A donor beside a square quantum well in a magnetic field

An electron between hard walls at z = 0 and 0.75 has H = ½(p + A)² − 1/r, with r measured from z = −0.1875 on the axis, and A = 2.5(−y, x), in effective atomic units. In the continuum, enclose E, the lowest level with L_z = −1, measured from (8/9)π² + 2.5.

Bounds are rounded outwards (lower ones down, upper ones up), with the costs Δ rounded down, and θ and the lowest K up. Percentages come from the printed bounds, and the one after “at most” is rounded up.

With ρ the distance in the plane, 1/r ≤ 1/ρ, and dropping the diamagnetic term gives the two-dimensional level n = 3/2, E ≥ −2/9 − 5, the last term being B(L_z − 1)/2.

Subband n is sin(nπz/0.75). The next six subbands, 2, 3, 4, 5, 6 and 7, cost 3, 8, 15, 24, 35 and 48 times (8/9)π² more than the lowest, or at least Δ = 26.3, 70.1, 131, 210, 307 and 421. Hydrogen's ground state and the diamagnetic inequality give ⟨1/r⟩ ≤ √(2⟨K⟩) for the whole kinetic energy K. The ratio of that bound to K's excess over the threshold falls as K grows. So in the higher subbands it is greatest at their lowest K, about 37.6, where it's √75.2/26.3 ≤ θ = 0.33. So 0.67Δ is left after the attraction. Let V(ρ) be the elements of 1/r from the lowest subband, with V₁ the diagonal one. Keeping that subband alone, the planar well of depth V₁ bounds E from above. Completing a square with each higher subband's remaining cost gives the deeper well W = V₁ + ΣV²/(0.67Δ), which bounds it from below. The table shows three of the V. Its W sums five, unrounded, and charges the rest of the variance to the sixth Δ.
ρ | 1/ρ | V₁ | V to 2 | V to 3 | V to 4 | variance of 1/r | W | 3.04/ρ − 4.74 + 3.125ρ²
0.03 | 33.3 | 1.90 | 0.49 | 0.15 | 0.089 | 0.28 | 1.91 | 96.6
0.05 | 20.0 | 1.89 | 0.49 | 0.15 | 0.086 | 0.27 | 1.90 | 56.1
0.08 | 12.5 | 1.87 | 0.48 | 0.14 | 0.081 | 0.26 | 1.89 | 33.3
0.1 | 10.0 | 1.86 | 0.46 | 0.13 | 0.077 | 0.24 | 1.87 | 25.7
0.2 | 5.00 | 1.75 | 0.39 | 0.093 | 0.052 | 0.16 | 1.76 | 10.6
0.3 | 3.33 | 1.62 | 0.31 | 0.056 | 0.032 | 0.098 | 1.62 | 5.67
0.5 | 2.00 | 1.34 | 0.18 | 0.015 | 0.012 | 0.031 | 1.34 | 2.12
0.8 | 1.25 | 1.02 | 0.079 | −6.8e-4 | 0.0048 | 0.0062 | 1.02 | 1.06
1 | 1.00 | 0.870 | 0.049 | −0.0022 | 0.0030 | 0.0024 | 0.870 | 1.43
2 | 0.500 | 0.481 | 0.0084 | −9.2e-4 | 6.0e-4 | 7.1e-5 | 0.481 | 9.28
The last column is proved to exceed W, so E ≥ −5 + 4.74 − 3.04²/(2·1.5²) ≥ −2.32. The mean squared separation along z is 0.5625·(31/48 − 0.5/π²) ≈ 0.3348, so far out V₁ ≈ 1/ρ − 0.167/ρ³.

Fine staircases put V₁'s level between −1.04757 and −1.04704, so E ≤ −1.04704. All the V² add up to the variance of 1/r in the lowest subband, so W's sum can stop after a few terms, with the remainder charged to the next Δ:
terms | next Δ | lower | gap/binding | seconds
0 | 26.3 | −1.04853 | 0.14% | 0.6
1 | 70.1 | −1.04851 | 0.14% | 0.7
2 | 131 | −1.04851 | 0.14% | 0.7
3 | 210 | −1.04851 | 0.14% | 0.6
5 | 421 | −1.04851 | 0.14% | 0.6
So one subband misses at most 0.15% of the binding energy, which is taken at the upper bound. The staircases' own error is 36% of the last gap.

The one-subband state has ⟨ρ⟩ ≈ 0.813 and ⟨V₁⟩ ≈ 1.06, and ⟨V²⟩/Δ is 0.016/26.3 ≈ 6.1e-4 for 2, 3.0e-4/70.1 ≈ 4.3e-6 for 3, 1.3e-4/131 ≈ 9.9e-7 for 4, 1.2e-5/210 ≈ 5.7e-8 for 5 and 9.5e-6/307 ≈ 3.1e-8 for 6 (uncertified).

Scaling the whole geometry, with each E measured from its own subband:
width | θ | lower | upper | gap/binding
0.225 | 0.097 | −1.379825 | −1.379228 | 0.043%
0.45 | 0.2 | −1.231272 | −1.230518 | 0.061%
0.6 | 0.27 | −1.13575 | −1.13472 | 0.091%
0.75 | 0.33 | −1.04851 | −1.04704 | 0.14%
0.9 | 0.41 | −0.97038 | −0.96823 | 0.22%